Sturmian bounds for H₁₀⁹⁺ as a pentagonal prism

Nuclei 1–5 (charge 1) are at height z = 1.6, 3.4 from the z axis, at azimuths 0°, 72°, …, 288°; nuclei 6–10 (charge 1) are at height z = −1.6, 3.4 from the z axis, at azimuths 0°, 72°, …, 288°. They are held fixed. An electron in ℝ³, at distances r₁, …, r₁₀ from them, has H = −½Δ − 1/r₁ − … − 1/r₁₀ in atomic units. We enclose its ground energy E.

Bounds are rounded outwards (lower ones down, upper ones up). Gaps come from the printed bounds.

The point group D₅h makes all 10 sites equivalent. The table gives the distances Rᵢⱼ, the potential of the other charges Zⱼ, and ⟨H⟩ (rounded up) in each nucleus's own 1s orbital. Distances, overlaps and matrices are shown rounded, but used unrounded.
site | to 1–10 | Σ Zⱼ/Rᵢⱼ | 1s energy
1 | 3.2, 3.997 (×2), 5.12 (×2), 6.47 (×2), 7.22 (×2) | 1.79 | −2.28
Site 1 gives E ≤ −2.28, and merging all 10 units of charge gives E ≥ −50.

In the inner product of −½Δ + k²/2, k/rᵢ = Σₙ Pᵢₙ/n, where Pᵢₙ projects on the n² Sturmians of shell n about site i (hydrogen orbitals, all with exponent k). So H ≥ −k²/2 exactly when K = Σ ZᵢPᵢₙ/n is at most k (Birman–Schwinger). Past shell N, replacing 1/n by 1/(N+1) raises K and gives a lower bound on E, while replacing it by 0 gives an upper bound. As Σₙ Pᵢₙ = 1, either leaves a finite matrix.

For N = 1, K ≤ 5 + ½Σ ZᵢPᵢ₁, and that sum's nonzero eigenvalues are those of Mᵢⱼ = S(Rᵢⱼ)Zⱼ, with the overlap S(R) = (1+kR)e^(−kR). For a positive v, the top one lies between the least and greatest (Mv)ᵢ/vᵢ (Collatz–Wielandt). At k = 5.6, S(3.2) = 3.1×10⁻⁷ and the rest are under 0.0005. Each row sums to 1 + 3.1×10⁻⁷ + …, which unrounded is at most 1.001. So K ≤ 5 + 1.001/2 ≤ 5.6, and E ≥ −15.68.
For the upper bound, K ≥ Σ ZᵢPᵢ₁. At k = 1.2, S(3.2) = 0.104, S(3.997) = 0.048, S(5.12) = 0.015, S(6.47) = 0.0037 and S(7.22) = 0.0017. Each row sums to 1 + 0.104 + 2×0.048 + 2×0.015 + 2×0.0037 + 2×0.0017, which unrounded is at least 1.241. So K reaches 1.241 ≥ 1.2, and E ≤ −0.72.

More shells, with k tuned, give these bounds in interval arithmetic. Only functions invariant under D₅h are needed, as the ground state is positive.
N | functions | tail 10/(N+1) | lower | upper | gap/(−E) | time
1 | 1 | 5 | −15.2 | −0.7 | 568% | 30 ms
2 | 4 | 10/3 | −8.01 | −1.00 | 275% | 20 ms
3 | 10 | 5/2 | −5.29 | −1.34 | 155% | 30 ms
4 | 20 | 2 | −3.93 | −1.68 | 88% | 30 ms
6 | 56 | 10/7 | −2.82 | −2.26 | 22% | 40 ms
8 | 120 | 10/9 | −2.61 | −2.48 | 5.1% | 80 ms
12 | 364 | 10/13 | −2.565 | −2.543 | 0.86% | 0.4 s
16 | 816 | 10/17 | −2.5590 | −2.5512 | 0.31% | 2.0 s
20 | 1540 | 10/21 | −2.5575 | −2.5535 | 0.16% | 8.1 s
From N = 12 to 20 the gap falls like N^−3.3. The upper bound passes site 1's −2.28 by N = 8. An uncertified Ritz calculation in 466 Gaussians gives −2.5559.

A cut only misprices the weight beyond it. Here, uncertified, are the N = 20 trial state's weights ⟨Pᵢₙ⟩ in percent, the Gaussians' ⟨1/rᵢ⟩ = −∂E/∂Zᵢ, and the same derivative of the N = 2 lower bound.
site | n=1 | 2 | 3 | 4 | 5 | 6 | 7 | n>7 | ⟨1/rᵢ⟩ | at N=2
1 | 3.2 | 5.0 | 8.5 | 13.7 | 17.6 | 17.6 | 13.8 | 20.6 | 0.280 | 1.60
So ⟨−½Δ⟩ ≈ −2.556 + 10×0.280 ≈ 0.24.

Multiplying every length by t, at N = 16, with the nuclear repulsion U ≥ 8.949/t:
t | E | gap/(−E) | E + U at least
0.25 | [−8.6225, −8.6207] | 0.021% | 27.1
0.5 | [−4.7653, −4.7626] | 0.057% | 13.1
0.75 | [−3.3169, −3.3125] | 0.13% | 8.61
1 | [−2.5590, −2.5512] | 0.31% | 6.39
1.25 | [−2.099, −2.083] | 0.77% | 5.06
1.5 | [−1.798, −1.769] | 1.6% | 4.16
2 | [−1.465, −1.375] | 6.5% | 3.00